Bound states of a network with ten attractive vertices and one lead

The wires are AB, AC, BG, FH, IJ, JL of length 1; BD, CE, DF, DG, FI, JK of length 2. A half-infinite lead starts at K. A continuous ψ has the energy ∫ψ′² + Σαψ(vertex)², with α = −2 at A, C, D, F, G, H, I, J, K and L; α = 0 at B and E. Count the levels λ = −κ² below the continuum, and bound them.

Bounds on λ and κ are rounded outwards (lower ones down, upper ones up), and for the supersolution κ coth κℓ is rounded down and κ/sinh κℓ up. Percentages and factors come from the printed bounds, and are rounded up.

For given vertex values, named after the vertices, the least energy is approached with ψ linear on the wires and nearly constant on the leads:

5B²/2 − C²/2 − D²/2 + E²/2 − G²/2 − H² − I²/2 + J²/2 − 3K²/2 − L² − 2AB − 2AC − BD − 2BG − CE − DF − DG − 2FH − FI − 2IJ − JK − 2JL
= (1/2)(E − C)² − (C + A)² + (A − B)² − (H + F)² − (3/2)(K + J/3)² − (L + J)² + (5/3)(J − 3I/5)² − (11/10)(I + 5F/11)² + (27/22)(F − 11D/27)² + (3/2)(B − D/3 − 2G/3)² − (47/54)(D + 45G/47)² − (52/141)G².

With seven negative squares, there are exactly seven negative levels.

Cutting every wire at its midpoint lowers all levels, and forcing ψ = 0 at a vertex's neighbours raises the lowest. Either way, each attractive vertex is left at the centre of a star, whose κ solves one equation.

vertex | cut star | pinned star
A | κ[2 tanh(κ/2)] = 2, κ ≤ 1.544 | unbound: Σ1/ℓ = 2 ≥ 2
C, G, I | κ[tanh(κ/2) + tanh(κ)] = 2, κ ≤ 1.362 | κ[coth(κ) + coth(2κ)] = 2, κ ≥ 0.742
D | κ[3 tanh(κ)] = 2, κ ≤ 0.92 | κ[3 coth(2κ)] = 2, κ ≥ 0.517
F | κ[tanh(κ/2) + 2 tanh(κ)] = 2, κ ≤ 1.005 | unbound: Σ1/ℓ = 2 ≥ 2
H, L | κ[tanh(κ/2)] = 2, κ ≤ 2.4 | κ[coth(κ)] = 2, κ ≥ 1.91
J | κ[2 tanh(κ/2) + tanh(κ)] = 2, κ ≤ 1.107 | unbound: Σ1/ℓ = 5/2 ≥ 2
K | κ[1 + tanh(κ)] = 2, κ ≤ 1.109 | κ[1 + coth(2κ)] = 2, κ ≥ 0.98

So −5.76 ≤ λ₁ ≤ −3.64.

For given vertex values, the least energy plus κ²∫ψ² is a quadratic form. Its matrix Q has the diagonal α + κ×(leads) + Σκ coth κℓ and the off-diagonals −κ/sinh κℓ. At κ = 2.01, (κ coth κℓ, κ/sinh κℓ) is (2.083, 0.549) for ℓ = 1; (2.011, 0.073) for ℓ = 2. Rounded down and applied to (1, 1, 1, 1, 1, 1, 1, 7, 1, 3, 1, 20), Q gives

A: 2.166×1 − 0.549×(1 + 1) = 1.068
B: 6.177×1 − 0.549×(1 + 1) − 0.073×1 = 5.006
C: 2.094×1 − 0.549×1 − 0.073×1 = 1.472
D: 4.033×1 − 0.073×(1 + 1 + 1) = 3.814
E: 2.011×1 − 0.073×1 = 1.938
F: 4.105×1 − 0.073×(1 + 1) − 0.549×7 = 0.116
G: 2.094×1 − 0.549×1 − 0.073×1 = 1.472
H: 0.083×7 − 0.549×1 = 0.032
I: 2.094×1 − 0.073×1 − 0.549×3 = 0.374
J: 4.177×3 − 0.549×(1 + 20) − 0.073×1 = 0.929
K: 2.021×1 − 0.073×3 = 1.802
L: 0.083×20 − 0.549×3 = 0.013

Such a positive vector with no negative row (a supersolution) makes Q positive semidefinite, so λ₁ ≥ −4.0401. In general Q has one negative pivot for each level below −κ². Take the pivots from A to L.

At κ = 2.002 they are 2.15, 6.02, 1.94, 4.01, 2.00, 4.08, 2.03, 0.0021, 2.03, 4.01, 2.00, 0.00062, and at 2.001 the negative one is L's −0.00047, so −4.0081 ≤ λ₁ ≤ −4.0040.
At κ = 2 they are 2.15, 6.01, 1.93, 4.00, 2.00, 4.08, 2.02, 2.5×10⁻⁵, −1.93, 4.31, 2.00, 0.0040, and at 1.999 the negative ones are H's −0.00099 and L's −0.0023, so −4.0000 ≤ λ₂ ≤ −3.9960.
At κ = 1.273 they are 0.979, 3.66, 0.065, 1.84, 0.664, 2.04, 0.045, −0.808, 0.766, 1.49, 0.535, −0.933, and at 1.272 the negative ones are G's −0.028, H's −0.79 and L's −0.94, so −1.6206 ≤ λ₃ ≤ −1.6179.
At κ = 1.028 they are 0.659, 2.64, −1.13, 1.17, 1.13, 1.39, 0.130, −1.20, 0.362, −0.242, 0.386, 0.017, and at 1.027 the negative ones are C's −1.1, H's −1.2, J's −0.25 and L's −0.0029, so −1.0568 ≤ λ₄ ≤ −1.0547.
At κ = 0.974 they are 0.596, 2.38, −1.57, 1.02, 1.07, 1.25, −0.00084, 3.89, 0.222, −1.71, 0.035, −0.843, and at 0.973 the negative ones are C's −1.6, G's −0.0034, I's −2.3, K's −0.055 and L's −0.80, so −0.9487 ≤ λ₅ ≤ −0.9467.
At κ = 0.932 they are 0.548, 2.15, −2.01, 0.911, 1.02, 1.13, −0.111, −1.32, 0.214, −2.00, −0.046, 0.010, and at 0.931 the negative ones are C's −2.0, G's −0.11, H's −1.3, J's −2.0, K's −0.049 and L's −0.023, so −0.8687 ≤ λ₆ ≤ −0.8667.
At κ = 0.332 they are 0.073, −10.6, 2.91, −0.381, 0.520, 0.722, −0.587, −0.177, 0.570, −1.05, −0.890, 0.171, and at 0.331 the negative ones are B's −11, D's −0.38, G's −0.59, H's −0.19, J's −1.2, K's −0.92 and L's −0.042, so −0.11023 ≤ λ₇ ≤ −0.10956.

Against those upper bounds, κ² of the deepest cut stars overstates the binding energies by at most 44%, 45%, 48%, 76%, 96%, a factor of 2.2 and a factor of 12, and the supersolution, with κ set just above the numerical ground state's, overstates the first by at most 0.91%.

With R the inverse of the zero-energy form's matrix, changing one α by −1/Rᵥᵥ makes that form singular, and a level passes through zero.

vertex | α | Rᵥᵥ | the count becomes
A | −2 | 63/52 | 8 for α < −178/63 ≈ −2.83
B | 0 | 11/52 | 8 for α < −52/11 ≈ −4.73
C | −2 | 11/52 | 8 for α < −74/11 ≈ −6.73
D | −2 | −189/52 | 6 for α ≥ −326/189 ≈ −1.72
E | 0 | 115/52 | 8 for α < −52/115 ≈ −0.452
F | −2 | 11/52 | 8 for α < −74/11 ≈ −6.73
G | −2 | −141/52 | 6 for α ≥ −230/141 ≈ −1.63
H | −2 | −41/52 | 6 for α ≥ −30/41 ≈ −0.732
I | −2 | −45/52 | 6 for α ≥ −38/45 ≈ −0.844
J | −2 | 15/52 | 8 for α < −82/15 ≈ −5.47
K | −2 | −33/52 | 6 for α ≥ −14/33 ≈ −0.424
L | −2 | −37/52 | 6 for α ≥ −22/37 ≈ −0.595